A two-dimensional donor in a disc with a magnetic field: hypervirial bounds

In effective atomic units, H = ½(−i∇ + A)² − 1/r acts in the 2D continuum region r < 2, with ψ = 0 at r = 2. The vector potential A_φ = 0.25r describes a uniform field B = 0.5. States go as e^(imφ). Use moments of the density to locate E, the second level with m = −1, and its force on the wall at r = R = 2, meaning −∂E/∂R at fixed potential. Levels are counted within that sector.

Bounds, including intermediate ones, are rounded outwards (lower ones down, upper ones up). Gaps come from the printed numbers.

Here ½(m/r + A_φ)² = 0.5/r² − 0.25 + 0.03125r². With r = 2x and e = 8E, u = √r × (radial function) obeys −u″ + Qu = eu, where Q = (3/4)/x² − 4/x − 2 + x². Let ∫u² dx = 1 and w = u′(1)². For g(0) = 0, the commutator with g∂ + ∂g gives ⟨Dg⟩ = g(1)w, where Dg = ½g‴ + 2(e − Q)g′ − Q′g. So
  g = x: w = 2e + 4⟨1/x⟩ + 4 − 4⟨x²⟩
  g = x²: w = 4e⟨x⟩ − (3/2)⟨1/x⟩ + 12 + 8⟨x⟩ − 6⟨x³⟩
  g = x³: w = 6e⟨x²⟩ + 20⟨x⟩ + 12⟨x²⟩ − 8⟨x⁴⟩
  g = x⁴: w = 8e⟨x³⟩ + (15/2)⟨x⟩ + 28⟨x²⟩ + 16⟨x³⟩ − 10⟨x⁵⟩
  g = x⁵: w = 10e⟨x⁴⟩ + 24⟨x²⟩ + 36⟨x³⟩ + 20⟨x⁴⟩ − 12⟨x⁶⟩
  g = x⁶: w = 12e⟨x⁵⟩ + (105/2)⟨x³⟩ + 44⟨x⁴⟩ + 24⟨x⁵⟩ − 14⟨x⁷⟩
  g = x⁷: w = 14e⟨x⁶⟩ + 96⟨x⁴⟩ + 52⟨x⁵⟩ + 28⟨x⁶⟩ − 16⟨x⁸⟩
  g = x⁸: w = 16e⟨x⁷⟩ + (315/2)⟨x⁵⟩ + 60⟨x⁶⟩ + 32⟨x⁷⟩ − 18⟨x⁹⟩
If Dg > 0 inside and g(1) ≤ 0, the two sides have opposite signs, so no level has that e. Dg is linear in e, so checking two energies excludes all between. The windows below are placed knowing the levels, from local-energy bounds.

g = −10x³ + 47x⁴ − 79x⁵ + 57x⁶ − 15x⁷ has g(1) = 0 and
  x·Dg = e(−60x³ + 376x⁴ − 790x⁵ + 684x⁶ − 210x⁷) + (305/2)x² − 700x³ + (1801/2)x⁴ − 432x⁵ + 118x⁶ + 528x⁷ − 798x⁸ + 240x⁹.
At e = 12 that is (305/2)x² − 1420x³ + (10825/2)x⁴ − 9912x⁵ + 8326x⁶ − 1992x⁷ − 798x⁸ + 240x⁹, which stays above 0.8x² on 0 < x < 1, coming closest near x = 0.67.
At e = 19 that is (305/2)x² − 1840x³ + (16089/2)x⁴ − 15442x⁵ + 13114x⁶ − 3462x⁷ − 798x⁸ + 240x⁹, which stays above 0.57x² on 0 < x < 1, coming closest near x = 0.77.
This excludes 12 ≤ e ≤ 19.

g = x + x² − 32x³ − 237x⁴ + 1878x⁵ − 4571x⁶ + 5242x⁷ − 2923x⁸ + 641x⁹ has g(1) = 0 and
  x·Dg = e(2x + 4x² − 192x³ − 1896x⁴ + 18780x⁵ − 54852x⁶ + 73388x⁷ − 46768x⁸ + 11538x⁹) + 5/2 + 16x − (4819/2)x² + 38048x³ − (352335/2)x⁴ + 339924x⁵ − (590245/2)x⁶ + 102700x⁷ + 14046x⁸ − 60796x⁹ + 52614x¹⁰ − 12820x¹¹.
At e = 21 that is 5/2 + 58x − (4651/2)x² + 34016x³ − (431967/2)x⁴ + 734304x⁵ − (2894029/2)x⁶ + 1643848x⁷ − 968082x⁸ + 181502x⁹ + 52614x¹⁰ − 12820x¹¹, which stays above 0.27 on 0 < x < 1, coming closest near x = 0.55.
At e = 30 that is 5/2 + 76x − (4579/2)x² + 32288x³ − (466095/2)x⁴ + 903324x⁵ − (3881365/2)x⁶ + 2304340x⁷ − 1388994x⁸ + 285344x⁹ + 52614x¹⁰ − 12820x¹¹, which stays above 1 on 0 < x < 1, coming closest near x = 0.75.
This excludes 21 ≤ e ≤ 30.

Local-energy bounds show that the second level is the only one between e = 30 and 63, with the next Δ ≈ 52.9 higher. For each degree of g, linear programs extend chains of excluded windows inwards from those two values until the steps become small, each aimed part of the way to the known level and checked exactly. On what is left, any g with g(1) = 1 puts w between the extremes of Dg.
degree | new windows | e ≥ | e ≤ | gap/Δ | w ≥ | w ≤ | seconds
4 | 0 | 30 | 63 | 0.62 | – | – | 0.05
6 | 0 | 30 | 63 | 0.62 | – | – | 0.07
8 | 0 | 30 | 63 | 0.62 | – | – | 0.09
10 | 3 | 34 | 63 | 0.55 | – | – | 0.2
12 | 15 | 36.1 | 37.5 | 0.026 | 85.9 | 88.6 | 0.6
14 | 18 | 36.805 | 36.862 | 0.0011 | 87.19 | 87.31 | 0.9
16 | 6 | 36.807 | 36.842 | 6.6e-4 | 87.201 | 87.262 | 0.6
The best of these give 4.6008 ≤ E ≤ 4.6053, and the force w/(2R³) = w/16 lies between 5.4500 and 5.4539.

The eigenfunction has e ≈ 36.83, ⟨1/x⟩ ≈ 2.731, ⟨x⟩ ≈ 0.5202 and ⟨x²⟩ ≈ 0.3362 (uncertified), so the first relation reads w ≈ 73.66 + 10.92 + 4.00 − 1.34 ≈ 87.2.